Closed walks for free fermions on the infinite honeycomb lattice

Each site has one fermion mode, and the number of particles is free. Letters name the sites of a cell, subscripts give the cell's coordinates, and H is the sum of h over all translations. Enclose the ground-state energy per cell, e₀, for
  (a) h = (−2a₀₀†b₀₀ + b₀₀†a₁₀ + b₀₀†a₀₁ + h.c.)
  (b) h = (−2a₀₀†b₀₀ − b₀₀†a₁₀ − b₀₀†a₀₁ + h.c.) − a₀₀†a₀₀ − b₀₀†b₀₀
  (c) h = (−a₀₀†b₀₀ − 3b₀₀†a₁₀ − 3b₀₀†a₀₁ + h.c.)
  (d) h = (−3a₀₀†b₀₀ − 2b₀₀†a₁₀ − 2b₀₀†a₀₁ + h.c.)

Bounds, including intermediate ones, are rounded outwards (lower ones down, upper ones up). Percentages come from the rounded numbers as printed.

(a) Let T be the one-particle matrix, with traces per cell. Filling its negative levels gives e₀ = (tr T − S)/2, with S = tr |T|. S is bounded through the traces of powers of T, which are sums over closed walks. Here tr T = 0. Applied to each site's unit vector, T, T² and T³ give the nonzero amplitudes (with × marking repeats)
  site a (and b, in another order): {−2, 1 ×2}, {−2 ×4, 1 ×2, 6}, {−16, −4 ×3, −2 ×2, 1 ×2, 4 ×2, 11 ×2}
Their squared norms add up to tr T² = 2·6 = 12, tr T⁴ = 2·54 = 108 and tr T⁶ = 2·588 = 1176. By Hölder's inequality, √((tr T²)³/tr T⁴) ≤ S ≤ √(n tr T²) for n sites. That is √(12³/108) ≤ S ≤ √(2·12), or 4 ≤ S ≤ 4.8990.

By the rows' sums of absolute values, every level has a size x between 0 and 4. Sum over the levels a polynomial that is nonnegative there, and whose only odd power is x:
  (x − 2)²(4 − x)(x + 8) = −x⁴ + 44x² − 144x + 128, so S ≤ (−108 + 44·12 + 128·2)/144 = 169/36 ≤ 4.6945
  (2x² − 11x + 14)²(4x² + 44x + 149) = 16x⁶ − 632x⁴ + 13605x² − 37268x + 29204, so S ≤ (16·1176 − 632·108 + 13605·12 + 29204·2)/37268 = 6151/1331 ≤ 4.6214
  x(2x − 5)²(4 − x)(36x² + 324x + 845) = −144x⁶ + 4504x⁴ − 56325x² + 84500x, so S ≥ (144·1176 − 4504·108 + 56325·12)/84500 ≥ 4.2462
Finally, e₀ = −S/2.

Hence −2.3107 ≤ e₀ ≤ −2.1231, a gap of 8.8% of the upper bound's depth below the spectrum's mean (at 0). A grid of wavevectors gives −2.266 (uncertified).

(b) Here tr T = −2. Applied to each site's unit vector, T, T² and T³ give the nonzero amplitudes
  site a (and b): {−2, −1 ×3}, {1 ×2, 2 ×6, 4, 7}, {−22, −19, −14 ×2, −6 ×4, −4 ×5, −3 ×2, −2 ×2, −1 ×2}
So tr T² = 2·7 = 14, tr T⁴ = 2·91 = 182 and tr T⁶ = 2·1489 = 2978. By Hölder's inequality, √(14³/182) ≤ S ≤ √(2·14), or 3.8829 ≤ S ≤ 5.2916.

Now x ≤ 5:
  (x − 2)²(5 − x)(x + 9) = −x⁴ + 57x² − 196x + 180, so S ≤ (−182 + 57·14 + 180·2)/196 = 244/49 ≤ 4.9796
  (x² − 6x + 7)²(x² + 12x + 43) = x⁶ − 51x⁴ + 1191x² − 3024x + 2107, so S ≤ (2978 − 51·182 + 1191·14 + 2107·2)/3024 = 1823/378 ≤ 4.8228
  x(x − 3)²(5 − x)(11x² + 121x + 384) = −11x⁶ + 518x⁴ − 9531x² + 17280x, so S ≥ (11·2978 − 518·182 + 9531·14)/17280 = 5993/1440 ≥ 4.1618
Finally, e₀ = (−2 − S)/2.

Hence −3.4114 ≤ e₀ ≤ −3.0809, a gap of 16% of the upper bound's depth below the spectrum's mean (at −1). A grid of wavevectors gives −3.305.

(c) Here tr T = 0. Applied to each site's unit vector, T, T² and T³ give the nonzero amplitudes
  site a (and b): {−3 ×2, −1}, {3 ×4, 9 ×2, 19}, {−87 ×2, −37, −27 ×2, −18 ×3, −9 ×2, −3 ×2}
So tr T² = 2·19 = 38, tr T⁴ = 2·559 = 1118 and tr T⁶ = 2·19117 = 38234. By Hölder's inequality, √(38³/1118) ≤ S ≤ √(2·38), or 7.0057 ≤ S ≤ 8.7178.

Now x ≤ 7:
  (2x − 7)²(7 − x)(x + 14) = −4x⁴ + 539x² − 3087x + 4802, so S ≤ (−4·1118 + 539·38 + 4802·2)/3087 = 2846/343 ≤ 8.2974
  (x² − 9x + 18)²(x² + 18x + 99) = x⁶ − 108x⁴ + 6075x² − 26244x + 32076, so S ≤ (38234 − 108·1118 + 6075·38 + 32076·2)/26244 ≤ 8.0968
Finally, e₀ = −S/2.

Hence −4.0484 ≤ e₀ ≤ −3.5028, a gap of 16% of the upper bound's depth below the spectrum's mean (at 0). A grid of wavevectors gives −3.949.

(d) Here tr T = 0. Applied to each site's unit vector, T, T² and T³ give the nonzero amplitudes
  site a (and b): {−3, −2 ×2}, {4 ×2, 6 ×4, 17}, {−75, −60 ×2, −24 ×3, −18 ×2, −12 ×2, −8 ×2}
So tr T² = 2·17 = 34, tr T⁴ = 2·465 = 930 and tr T⁶ = 2·15617 = 31234. By Hölder's inequality, √(34³/930) ≤ S ≤ √(2·34), or 6.5009 ≤ S ≤ 8.2463.

Now x ≤ 7:
  (2x − 7)²(7 − x)(x + 14) = −4x⁴ + 539x² − 3087x + 4802, so S ≤ (−4·930 + 539·34 + 4802·2)/3087 = 2690/343 ≤ 7.8426
  (x² − 9x + 18)²(x² + 18x + 99) = x⁶ − 108x⁴ + 6075x² − 26244x + 32076, so S ≤ (31234 − 108·930 + 6075·34 + 32076·2)/26244 ≤ 7.6778
Finally, e₀ = −S/2.

Hence −3.8389 ≤ e₀ ≤ −3.2504, a gap of 18% of the upper bound's depth below the spectrum's mean (at 0). A grid of wavevectors gives −3.762.